LiH³⁺ at a bond length of 0.3 in a magnetic field of 6: a moment bootstrap for the energy, and which identities to add

An electron moves around two fixed nuclei on the z axis: A, of charge 3, at z = −0.15, and B, of charge 1, at z = 0.15. Its distances are a from A, b from B and ρ from the axis. A magnetic field of strength 6 is parallel to z. In the symmetric gauge, and with spin left out, it adds 6²/8 times the squared distance from the axis. E is the lowest level with angular momentum 0 about the z axis. In atomic units, without the constant Coulomb energy between A and B,
  H = −∇²/2 + V, with V = −3/a − 1/b + 9ρ²/2.
A large variational calculation gives E ≈ −6.40498 (computed), and the continuum starts at 3. The task is to prove a lower bound without a basis set.

Use the prolate spheroidal coordinates λ = 10(a + b)/3 and μ = 10(a − b)/3, and let p = λ² − μ², so that λ ≥ 1, −1 ≤ μ ≤ 1 and V = 81(1 − μ²)(λ² − 1)/800 − 80λ/(3p) + 40μ/(3p). The lowest state is unique and has no nodes, so it is a function of λ and μ. With Δ = ∇²,
  |∇λ|² = 400(λ² − 1)/(9p), |∇μ|² = 400(1 − μ²)/(9p), ∇λ·∇μ = 0, Δλ = 800λ/(9p), Δμ = −800μ/(9p).

Let ψ be the lowest state, ⟨X⟩ the mean of X with weight |ψ|², and g = ∇ ln ψ. For any function f, ⟨f(H − E)⟩ = 0, which after integrating by parts reads
  ⟨f|g|²/2 + f(V − E) − Δf/4⟩ = 0.
For any vector field Y, integrating by parts gives
  ⟨Y·g + div Y/2⟩ = 0,
where div(h∇v) = ∇h·∇v + hΔv. Here Y and ∇f must stay bounded near the charges, have no jumps, and grow at most like a power, so that no boundary term is left. The bootstrap keeps a few of these identities, forgets that they come from a wave function, and allows any probability distribution of the configuration and of g that satisfies them. The bound is the lowest energy of any allowed distribution. An identity that this distribution already satisfies can't improve it alone. One that it violates may not either, if other distributions tie with it. To prove a bound, add the identities with multipliers, so that f and Y become sums. Completing the square in g gives
  ⟨f(V − E) − Δf/4 + div Y/2 − |Y|²/(2f)⟩ ≤ 0, provided that f ≥ 0.
So if the function in these brackets is nowhere negative with E₀ in place of E, then (E − E₀)⟨f⟩ ≥ 0, and E ≥ E₀. “Proved” means that this was verified rigorously for all configurations by Bernstein subdivision. Proved bounds are rounded down, and the gaps and their percentages come from the bounds and E as printed. Limits are for ε → 0⁺, and a vanishing probability can still add to a mean that is large there. The distributions are rounded, so they meet even the kept identities only to within about 3% of their terms.

Each round scans a list of 28 simple identities for single additions, taking each f with its matching Y. It also looks for groups, by adding all the identities up to some degree and, if they gain, dropping the least useful in turn. It sets aside additions that gain too little, are numerically doubtful, or would bring more than 6 new identities or 17 in all. Of the rest it keeps the one with the largest estimate of ln(old gap/new gap)/(n + 1), even if another has a better bound. Here n is the number of identities added, and the gap is to the computed E. Any other additions shown are picked afterwards, and only if their bounds are worse and don't nearly tie. The tests on the distributions also come afterwards, and play no part in the choice.

Start with (1) and (2):
  (1) f = 1: ⟨|g|²⟩/2 + 81⟨(1 − μ²)(λ² − 1)⟩/800 − 80⟨λ/p⟩/3 + 40⟨μ/p⟩/3 − E = 0.
  (2) Y = ∇λ: ⟨∇λ·g⟩ + 400⟨λ/p⟩/9 = 0.
With f = 1 and Y = 0.9∇λ, E ≥ −18 is proved, which leaves a gap of 12 to the computed E.
The allowed distribution with the lowest energy is about this one (computed), which no wave function has:
  probability 1 at λ = 1/ε + 1, μ = 1 (far away, on the axis, on the side of B), with g = −0.9∇λ
  probability 1.8ε at λ = 1, μ = ε − 1 (at A), with g = −0.9∇λ

Round 1. Some of the candidate identities, tested on this distribution with E = −18:
  (3) Y = ∇μ: ⟨∇μ·g⟩ − 400⟨μ/p⟩/9 = 0.
    Here the left side is 0 + 40.0 ≈ 40.0.
  (4) f = λ: ⟨λ|g|²⟩/2 − 200⟨λ/p⟩/9 − 80⟨λ²/p⟩/3 + 81⟨λ(1 − μ²)(λ² − 1)⟩/800 + 40⟨λμ/p⟩/3 − E⟨λ⟩ = 0.
    Here the left side tends to +∞.
  (5) Y = λ∇λ: ⟨λ∇λ·g⟩ + 200⟨λ²/p⟩/3 − 200⟨1/p⟩/9 = 0.
    Here the left side tends to −∞.
Adding identities to those kept so far would give (computed):
  (3): E ≥ −8.0
  (4) and (5): E ≥ −14.0
Keep (3). With f = 1 and Y = 0.6∇λ + 0.3∇μ, E ≥ −8 is proved, which leaves a gap of 1.6.

Round 2. Some of the candidate identities:
  (6) Y = μ∇μ: ⟨μ∇μ·g⟩ + 200⟨1/p⟩/9 − 200⟨μ²/p⟩/3 = 0.
  (7) f = λ²: ⟨λ²|g|²⟩/2 − 200⟨(λ² − 1)/p⟩/9 − 400⟨λ²/p⟩/9 − 80⟨λ³/p⟩/3 + 81⟨λ²(1 − μ²)(λ² − 1)⟩/800 + 40⟨λ²μ/p⟩/3 − E⟨λ²⟩ = 0.
  (8) Y = λ²∇λ: ⟨λ²∇λ·g⟩ + 800⟨λ³/p⟩/9 − 400⟨λ/p⟩/9 = 0.
  (9) Y = λμ∇μ: ⟨λμ∇μ·g⟩ + 200⟨λ/p⟩/9 − 200⟨λμ²/p⟩/3 = 0.
  (10) Y = λ∇μ: ⟨λ∇μ·g⟩ − 400⟨λμ/p⟩/9 = 0.
Adding identities to those kept so far would give (computed):
  (4) and (5): no gain (meaning under about 1% of what is left to gain)
  (6): E ≥ −7.05
  (7) and (8): no gain
  (9): E ≥ −6.96
  (10): no gain
Keep (9). With f = 1 and Y = 0.56∇λ + (0.305 − 0.046λμ)∇μ, E ≥ −6.97 is proved, which leaves a gap of 0.57.
The allowed distribution with the lowest energy is about this one (computed), which no wave function has:
  probability 0.81 at λ = 2.09, μ = −0.57 (0.23 from A), with g = −0.56∇λ − 0.36∇μ
  probability 0.19 at λ = 500, μ = 1 (on the axis, 75 from B), with g = −0.56∇λ + 22.7∇μ
  probability 0.13ε at λ = 1 + ε, μ = 1 (at B), with g = −0.56∇λ − 0.259∇μ

Round 3. Some of the candidate identities, tested on this distribution with E = −6.97:
  (6) as above.
    Here the left side is 1.23 + 5.90 − 8.67 ≈ −1.54.
  (4) as above.
    Here the left side is 673 − 11 − 30 + 0.4 − 2 + 674 ≈ 1304.
  (10) as above.
    Here the left side is −4.52 + 7.70 ≈ 3.18.
  (11) Y = μ²∇λ: ⟨μ²∇λ·g⟩ + 400⟨λμ²/p⟩/9 = 0.
    Here the left side is −10.2 + 9.0 ≈ −1.2.
  (7) as above.
    Here the left side is 331000 − 20 − 50 − 3000 + 0.8 − 3 + 331000 ≈ 659000.
  (12) Y = μ²∇μ: ⟨μ²∇μ·g⟩ + 400⟨μ/p⟩/9 − 800⟨μ³/p⟩/9 = 0.
    Here the left side is −0.70 − 2.19 − 2.48 ≈ −5.37.
  (8) as above.
    Here the left side is −1180000 + 9000 − 20 ≈ −1170000.
  (13) f = μ: ⟨μ|g|²⟩/2 + 200⟨μ/p⟩/9 − 80⟨λμ/p⟩/3 + 40⟨μ²/p⟩/3 + 81⟨μ(1 − μ²)(λ² − 1)⟩/800 − E⟨μ⟩ = 0.
    Here the left side is −1.58 − 1.09 + 4.62 + 1.73 − 0.11 − 1.89 ≈ 1.68.
  (14) Y = μ∇λ: ⟨μ∇λ·g⟩ + 400⟨λμ/p⟩/9 = 0.
    Here the left side is 4.84 − 7.70 ≈ −2.86.
Adding identities to those kept so far would give (computed):
  (4), (6), (7), (10), (11) and (12): E ≥ −6.62
  (7) and (8): E ≥ −6.95
  (6): E ≥ −6.94
  (13) and (14): no gain
Keep (4), (6), (7), (10), (11) and (12). Leaving one of them out would give, for example (computed):
  (4), (6), (7), (10) and (11) alone: E ≥ −6.67
  (4), (6), (10), (11) and (12) alone: E ≥ −6.87
With f = 1 − 0.052λ + 0.004λ² and Y = (0.526 − 0.1μ²)∇λ + (0.31 − 0.01λ − 0.165μ + 0.0296λμ − 0.016μ²)∇μ, E ≥ −6.63 is proved, which leaves a gap of 0.23.
The allowed distribution with the lowest energy is about this one (computed), which no wave function has:
  probability 0.609 at λ = 2.54, μ = −0.01 (0.38 from A), with g = −0.589∇λ − 0.319∇μ
  probability 0.22 at λ = 6.1, μ = −1 (on the axis, 0.77 from A), with g = −0.512∇λ − 0.261∇μ
  probability 0.075 at λ = 1.64, μ = −1 (on the axis, 0.096 from A), with g = −0.46∇λ − 0.426∇μ
  probability 0.063 at λ = 1, μ = −0.39 (between A and B, 0.092 from A), with g = −0.537∇λ − 0.368∇μ
  probability 0.033 at λ = 1.5, μ = 1 (on the axis, 0.075 from B), with g = −0.458∇λ − 0.17∇μ

Round 4. Some of the candidate identities, tested on this distribution with E = −6.63:
  (15) Y = λμ²∇λ: ⟨λμ²∇λ·g⟩ + 200⟨λ²μ²/p⟩/3 − 200⟨μ²/p⟩/9 = 0.
    Here the left side is −34.1 + 27.7 − 2.0 ≈ −8.4.
  (13) as above.
    Here the left side is −1.60 − 1.20 + 2.71 + 1.18 − 0.003 − 1.94 ≈ −0.85.
  (14) as above.
    Here the left side is 6.00 − 4.52 ≈ 1.48.
  (5) as above.
    Here the left side is −68.3 + 72.5 − 5.5 ≈ −1.3.
Adding identities to those kept so far would give (computed):
  (15): E ≥ −6.467
  (13) and (14): E ≥ −6.613
  (5): E ≥ −6.615
Keep (15). With f = 1 − 0.059λ + 0.0015λ² and Y = (0.4908 − 0.007μ² − 0.022λμ²)∇λ + (0.3104 − 0.014λ − 0.05μ − 0.0297λμ − 0.016μ²)∇μ, E ≥ −6.469 is proved, which leaves a gap of 0.064.
The allowed distribution with the lowest energy is about this one (computed), which no wave function has:
  probability 0.427 at λ = 1.99, μ = −0.63 (0.20 from A), with g = −0.53∇λ − 0.388∇μ
  probability 0.24 at λ = 4.38, μ = −0.15 (0.63 from A), with g = −0.634∇λ − 0.358∇μ
  probability 0.16 at λ = 1.48, μ = 0.45 (0.15 from B), with g = −0.527∇λ − 0.267∇μ
  probability 0.14 at λ = 5.2, μ = 1 (on the axis, 0.63 from B), with g = −0.503∇λ − 0.023∇μ
  probability 0.018 at λ = 1.5, μ = −1 (on the axis, 0.075 from A), with g = −0.493∇λ − 0.402∇μ
  probability 0.015 at λ = 5.4, μ = −1 (on the axis, 0.66 from A), with g = −0.503∇λ − 0.592∇μ

Round 5. Some of the candidate identities, tested on this distribution with E = −6.469:
  (14) as above.
    Here the left side is 2.82 − 4.51 ≈ −1.69.
  (16) Y = λμ∇λ: ⟨λμ∇λ·g⟩ + 200⟨λ²μ/p⟩/3 − 200⟨μ/p⟩/9 = 0.
    Here the left side is −0.7 − 10.5 + 1.1 ≈ −10.1.
  (17) Y = λ²∇μ: ⟨λ²∇μ·g⟩ − 400⟨λ²μ/p⟩/9 = 0.
    Here the left side is −10.3 + 7.0 ≈ −3.3.
  (13) as above.
    Here the left side is −0.94 − 1.13 + 2.70 + 1.13 − 0.11 − 0.82 ≈ 0.83.
  (5) as above.
    Here the left side is −66.7 + 72.3 − 5.2 ≈ 0.4.
Adding identities to those kept so far would give (computed):
  (14): E ≥ −6.465
  (16): E ≥ −6.465
  (17): E ≥ −6.465
  (13) and (14): E ≥ −6.465
  (5): E ≥ −6.454
Keep (5). With f = 1 − 0.0176λ + 0.0003λ² and Y = (0.50035 + 0.025λ + 0.02μ² − 0.032λμ²)∇λ + (0.307 − 0.023μ − 0.049λμ − 0.016μ²)∇μ, E ≥ −6.457 is proved, which leaves a gap of 0.052.
The allowed distribution with the lowest energy is about this one (computed), which no wave function has:
  probability 0.423 at λ = 1.98, μ = −0.66 (0.20 from A), with g = −0.549∇λ − 0.392∇μ
  probability 0.27 at λ = 4.2, μ = −0.2 (0.60 from A), with g = −0.645∇λ − 0.378∇μ
  probability 0.15 at λ = 1.34, μ = 0.38 (0.14 from B), with g = −0.543∇λ − 0.277∇μ
  probability 0.1 at λ = 5.7, μ = 1 (on the axis, 0.71 from B), with g = −0.528∇λ + 0.012∇μ
  probability 0.05 at λ = 2.9, μ = 1 (on the axis, 0.29 from B), with g = −0.526∇λ − 0.13∇μ
  probability 0.007 at λ = 1.2, μ = −1 (on the axis, 0.030 from A), with g = −0.523∇λ − 0.381∇μ

Round 6. Some of the candidate identities, tested on this distribution with E = −6.457:
  (14) as above.
    Here the left side is 3.16 − 4.74 ≈ −1.58.
  (18) f = λμ: ⟨λμ|g|²⟩/2 − 80⟨λ²μ/p⟩/3 + 40⟨λμ²/p⟩/3 + 81⟨λμ(1 − μ²)(λ² − 1)⟩/800 − E⟨λμ⟩ = 0.
    Here the left side is −0.75 + 4.51 + 2.42 − 0.45 + 0.02 ≈ 5.75.
  (16) as above.
    Here the left side is −0.008 − 11.3 + 1.2 ≈ −10.1.
  (13) as above.
    Here the left side is −1.09 − 1.21 + 2.84 + 1.23 − 0.13 − 0.86 ≈ 0.78.
  (19) Y = λμ²∇μ: ⟨λμ²∇μ·g⟩ + 400⟨λμ/p⟩/9 − 800⟨λμ³/p⟩/9 = 0.
    Here the left side is −1.26 − 4.74 + 3.94 ≈ −2.06.
Adding identities to those kept so far would give (computed):
  (14): E ≥ −6.452
  (16) and (18): E ≥ −6.452
  (13) and (14): E ≥ −6.451
  (19): E ≥ −6.438
Keep (19). With f = 1 − 0.0042λ + 0.00002λ² and Y = (0.49886 + 0.034λ + 0.042μ² − 0.037λμ²)∇λ + (0.2985 + 0.009λ + 0.0069μ − 0.0657λμ − 0.01λμ²)∇μ, E ≥ −6.44 is proved, which leaves a gap of 0.035.
The allowed distribution with the lowest energy is about this one (computed), which no wave function has:
  probability 0.34 at λ = 1.72, μ = −0.58 (0.17 from A), with g = −0.554∇λ − 0.372∇μ
  probability 0.26 at λ = 4.26, μ = −0.08 (0.63 from A), with g = −0.654∇λ − 0.365∇μ
  probability 0.2 at λ = 1.62, μ = 0.52 (0.17 from B), with g = −0.553∇λ − 0.259∇μ
  probability 0.15 at λ = 4.2, μ = −1 (on the axis, 0.48 from A), with g = −0.538∇λ − 0.573∇μ
  probability 0.05 at λ = 4.5, μ = 1 (on the axis, 0.53 from B), with g = −0.537∇λ − 0.0053∇μ
  probability 0.029ε at λ = 1, μ = ε − 1 (at A), with g = −0.54∇λ − 0.358∇μ

Round 7. Some of the candidate identities, tested on this distribution with E = −6.44:
  (14) as above.
    Here the left side is 4.83 − 4.59 ≈ 0.24.
  (17) as above.
    Here the left side is −10.3 + 11.0 ≈ 0.7.
  (13) as above.
    Here the left side is −1.46 − 1.18 + 2.76 + 1.24 − 0.05 − 1.38 ≈ −0.07.
  (20) Y = λ²μ∇μ: ⟨λ²μ∇μ·g⟩ + 200⟨λ²/p⟩/9 − 200⟨λ²μ²/p⟩/3 = 0.
    Here the left side is 1.8 + 24.3 − 27.8 ≈ −1.7.
Adding identities to those kept so far would give (computed):
  (14): no gain
  (17): no gain
  (13) and (14): no gain
  (20): E ≥ −6.432
Keep (20). With f = 1 − 0.0104λ + 0.00008λ² and Y = (0.491953 + 0.03λ + 0.053μ² − 0.035λμ²)∇λ + (0.2913 + 0.0105λ + 0.0019μ − 0.04624λμ + 0.0055μ² − 0.007λ²μ − 0.013λμ²)∇μ, E ≥ −6.433 is proved, which leaves a gap of 0.028.
One more round was tried, but did not end in a better proved bound.

With 14 identities, the gap is 0.24% of the first one, and 0.30% of the binding energy.